The first electron miniband of a nonpolar GaN/AlGaN superlattice with four layers in 6.5 nm

At zero in-plane momentum, an electron's envelope u(z) has H = −(d/dz) p (d/dz) + V, with p = (38.1/m) meV nm² for a relative mass m. These model layers repeat without end:

layer | material | d (nm) | V (meV) | m
1 | Al0.5Ga0.5N | 1 | 850 | 0.26
2 | GaN | 2.5 | 0 | 0.2
3 | Al0.5Ga0.5N | 0.5 | 850 | 0.26
4 | GaN | 2.5 | 0 | 0.2

Enclose miniband 1 for all Bloch vectors, in meV.

All bounds are rounded outwards (lower ones down, upper ones up). Widths, gaps and percentages come from the printed bounds.

A free (Neumann) cut lets u jump, so it can only lower the levels. A hard (Dirichlet) one forces u = 0, and can only raise them. Neither leaves any dependence on the Bloch vector. Cutting all four interfaces leaves boxes with levels V + p(jπ/d)², from j = 0 if free and j = 1 if hard. Here p ≈ 146.54, 190.5, 146.54, 190.5 and pπ²/d² ≈ 1446, 301, 5785, 301. Rounded outwards, the free levels start 0, 0 and the hard ones 301, 301.

Cutting through the middles of layers 1 and 3 leaves two wells.

between layers | lowest free levels ≥ | lowest hard levels ≤
1 and 3 | 112.3, 468.7 | 179.3, 720.2
3 and 1 | 112.3, 468.7 | 179.3, 720.2

Sorted, these put miniband 1 in [112.3, 179.3] and miniband 2 above 112.3, which doesn't separate them.

Each level is certified by a count. A layer's solution with end values u and w gives ⟨H − E⟩ = a(u² + w²) − 2buw, where q = √(|E − V|/p), a = pq cot qd and b = pq/sin qd (hyperbolic if E < V). Adding these forms gives an exact Schur complement, a cyclic matrix in which neighbouring interfaces couple by −b (the last by +b if u is antiperiodic). So the levels below E number Σ ⌊qd/π⌋, over layers with E > V, plus that matrix's negative pivots (Wittrick–Williams).

By Floquet theory the bottom of miniband 1 is the first periodic level. At E = 112.3, with p and q unrounded in the later columns:

layer | E − V | q | qd | a | b
1 | −737.7 | 2.2437 | 2.244 | 336.27 | 70.54
2 | 112.3 | 0.7678 | 1.919 | −53.17 | 155.63
3 | −737.7 | 2.2437 | 1.122 | 406.81 | 239.57
4 | 112.3 | 0.7678 | 1.919 | −53.17 | 155.63

From the interface before layer 1, the diagonal is 283.10, 283.10, 353.64, 353.64 and the corner entry −155.63. These rounded entries have pivots 283, 266, 262, 0.24, of the same signs as the exact ones, so the count is 0 + 0 = 0 and the bottom is above 112.3.

The top of miniband 1 is the first antiperiodic level. At E = 125:

layer | E − V | q | qd | a | b
1 | −725 | 2.2243 | 2.224 | 333.66 | 71.33
2 | 125 | 0.8100 | 2.025 | −75.36 | 171.73
3 | −725 | 2.2243 | 1.112 | 404.99 | 240.37
4 | 125 | 0.8100 | 2.025 | −75.36 | 171.73

From the interface before layer 1, the diagonal is 258.30, 258.30, 329.63, 329.63 and the corner entry 171.73. These rounded entries have pivots 258, 239, 206, −0.42, of the same signs as the exact ones, so the count is 0 + 1 = 1 and the top is below 125.

Bisecting on the same count gives the levels for each choice of cut:

cut at | bottom ≥ | top ≤ | excess over the last row's width | time
every interface | 0 | 301 | 2283% | –
every barrier | 112.3 | 179.3 | 430% | 0.1 s
middle of layer 1 only | 112.32 | 124.95 | none to these digits | 55 ms on average
middle of layer 2 only | 108.0 | 140.3 | 156% | –
middle of layer 3 only | 112.3 | 158.1 | 263% | –
middle of layer 4 only | 108.0 | 140.3 | 156% | –
no cut | 112.32 | 124.95 | – | 42 ms

With no cut, the bottom is also at most 112.33 and the top at least 124.94, so the width lies in [12.61, 12.63]. Miniband 2 starts in [158.07, 158.08], so the gap above lies in [33.12, 33.14].